6 to 38 fermions held together by a Yukawa potential in two dimensions

N identical fermions move in the two-dimensional continuum at zero total momentum, with H = Σpᵢ²/2m + Σv(rᵢⱼ) over all pairs and v(r) = −exp(−0.2r)/r. Units are ħ = m = 1. They have three spin states. Bound the bottom E of the spectrum when these hold 2 + 2 + 2, 4 + 4 + 3, 10 + 10 + 10 or 13 + 13 + 12 particles.

Bounds are rounded outwards (lower ones down, upper ones up), with each boson energy in the summary rounded up. Gaps come from the printed numbers.

Pairs. At zero total momentum H is the sum over pairs of ap² + v with a = 2/N (Hall–Post), so an even pair is above that operator's lowest even level, and an odd pair above its lowest odd one (0 if there is none). Even pairs outnumber odd ones by at most Σ(column − row) over the Young diagram whose columns are the spin populations.
Stars. H is also half the sum, over each choice of a central particle, of the others moving independently around it in ap² + v with a = 1/(N − 1) (Lévy-Leblond). They must fill its levels by Pauli's rule. Let Fₙ be the sum of the lowest n states; labels such as 1p count the levels within a partial wave. A spin state with n particles then contributes [(N − n)Fₙ + nFₙ₋₁]/2.
Upper bounds come from determinants of oscillator orbitals, the lowest being exp(−r²/2s), filled in the order x, y, xx, xy, …. With Q quanta, their internal kinetic energy is (Q + (N − 1))/2s, and their potential energy is a sum of Talmi integrals Iₖ, the means of v in the densities r²ᵏ exp(−r²/2s). As v is concave in r², any tangent α + λr² lies above it, and that solvable problem bounds E from the same side (envelope theory).

N = 2 + 2 + 2. At a = 1/3 the even and odd levels are at least −2.807 and −0.169. The diagram gives 3, so at least 6 of the 15 pairs are odd, and E ≥ 9 × (−2.807) + 6 × (−0.169) ≥ −26.28. At a = 1/5 the lowest states are at or above −4.804 (1s) and −0.381 (2s), so E ≥ 6 F₂ + 3 F₁ = 6 × (−5.185) + 3 × (−4.804) ≥ −45.53. The determinant has Q = 3 and ⟨H⟩ = 4/s + (33/4)I₀ + (9/2)I₁ + (9/4)I₂. At s = 0.323, I₀, I₁, … ≈ −2.0187, −0.92238, −0.65129, so ⟨H⟩ ≈ 12.384 − 22.270 and E ≤ −9.88. The tangent at r = 1.8 has α ≈ −0.6512 and λ ≈ 0.08135, so E ≤ 15α + 8√(12λ) ≤ −1.86.

N = 4 + 4 + 3. At a = 2/11 the even and odd levels are at least −5.304 and −0.432. The diagram gives −5, so at least 30 of the 55 pairs are odd, and E ≥ 25 × (−5.304) + 30 × (−0.432) ≥ −145.6. At a = 1/10 the lowest states are at or above −9.802 (1s), −0.925 (2s) and −0.923 (1p ×2), so E ≥ 7 F₄ + 8 F₃ + 1.5 F₂ = 7 × (−12.573) + 8 × (−11.650) + 1.5 × (−10.727) ≥ −197.4. The determinant has Q = 10 and ⟨H⟩ = 10/s + (1257/64)I₀ + (403/16)I₁ + (75/32)I₂ + (99/16)I₃ + (105/64)I₄. At s = 0.205, I₀, I₁, … ≈ −2.579, −1.200, −0.8578, −0.6878, −0.5823, so ⟨H⟩ ≈ 48.8 − 88.1 and E ≤ −39.3. The tangent at r = 1.51 has α ≈ −0.8084 and λ ≈ 0.1398, so E ≤ 55α + 20√(22λ) ≤ −9.3.

N = 10 + 10 + 10. At a = 1/15 the even and odd levels are at least −14.81 and −1.48. The diagram gives −105, so at least 270 of the 435 pairs are odd, and E ≥ 165 × (−14.81) + 270 × (−1.48) ≥ −2844. At a = 1/29 the lowest states are at or above −28.81 (1s), −3.03 (2s, 1p ×2), −0.98 (3s, 2p ×2), −0.97 (1d ×2) and −0.42 (4s), so E ≥ 30 F₁₀ + 15 F₉ = 30 × (−43.20) + 15 × (−42.78) ≥ −1938. The determinant has Q = 60 and ⟨H⟩ = 44.5/s + ⟨V⟩. At s = 0.102, ⟨H⟩ ≈ 436 − 798 and E ≤ −362. The tangent at r = 1.29 has α ≈ −0.9756 and λ ≈ 0.2264, so E ≤ 435α + 89√(60λ) ≤ −96.

N = 13 + 13 + 12. At a = 1/19 the even and odd levels are at least −18.81 and −1.92. The diagram gives −185, so at least 444 of the 703 pairs are odd, and E ≥ 259 × (−18.81) + 444 × (−1.92) ≥ −5725. At a = 1/37 the lowest states are at or above −36.81 (1s), −3.92 (2s, 1p ×2), −1.29 (3s, 2p ×2, 1d ×2) and −0.58 (4s, 3p ×2, 2d ×2), so E ≥ 25 F₁₃ + 26 F₁₂ + 6 F₁₁ = 25 × (−57.34) + 26 × (−56.76) + 6 × (−56.18) ≥ −3247. The determinant has Q = 92 and ⟨H⟩ = 64.5/s + ⟨V⟩. At s = 0.0918, ⟨H⟩ ≈ 703 − 1283 and E ≤ −580. The tangent at r = 1.32 has α ≈ −0.9495 and λ ≈ 0.2110, so E ≤ 703α + 129√(76λ) ≤ −150.

Summary. The first bound puts every pair in the even level. The gap is between the best lower bound and the upper one, relative to the size of the lower bound.
N | no Pauli rule | parity | stars | upper bound | gap
2 + 2 + 2 | −42.11 | −26.28 | −45.53 | −9.88 | 62% (parity)
4 + 4 + 3 | −291.8 | −145.6 | −197.4 | −39.3 | 73% (parity)
10 + 10 + 10 | −6443 | −2844 | −1938 | −362 | 81% (stars)
13 + 13 + 12 | −13224 | −5725 | −3247 | −580 | 82% (stars)
Subtracting the energy of a Gaussian state of as many bosons proves that antisymmetry costs at least −26.28 + 32.44 = 6.16 for N = 6, −145.6 + 226.7 = 81.1 for N = 11, −1938 + 5038 = 3100 for N = 30 and −3247 + 10350 = 7103 for N = 38.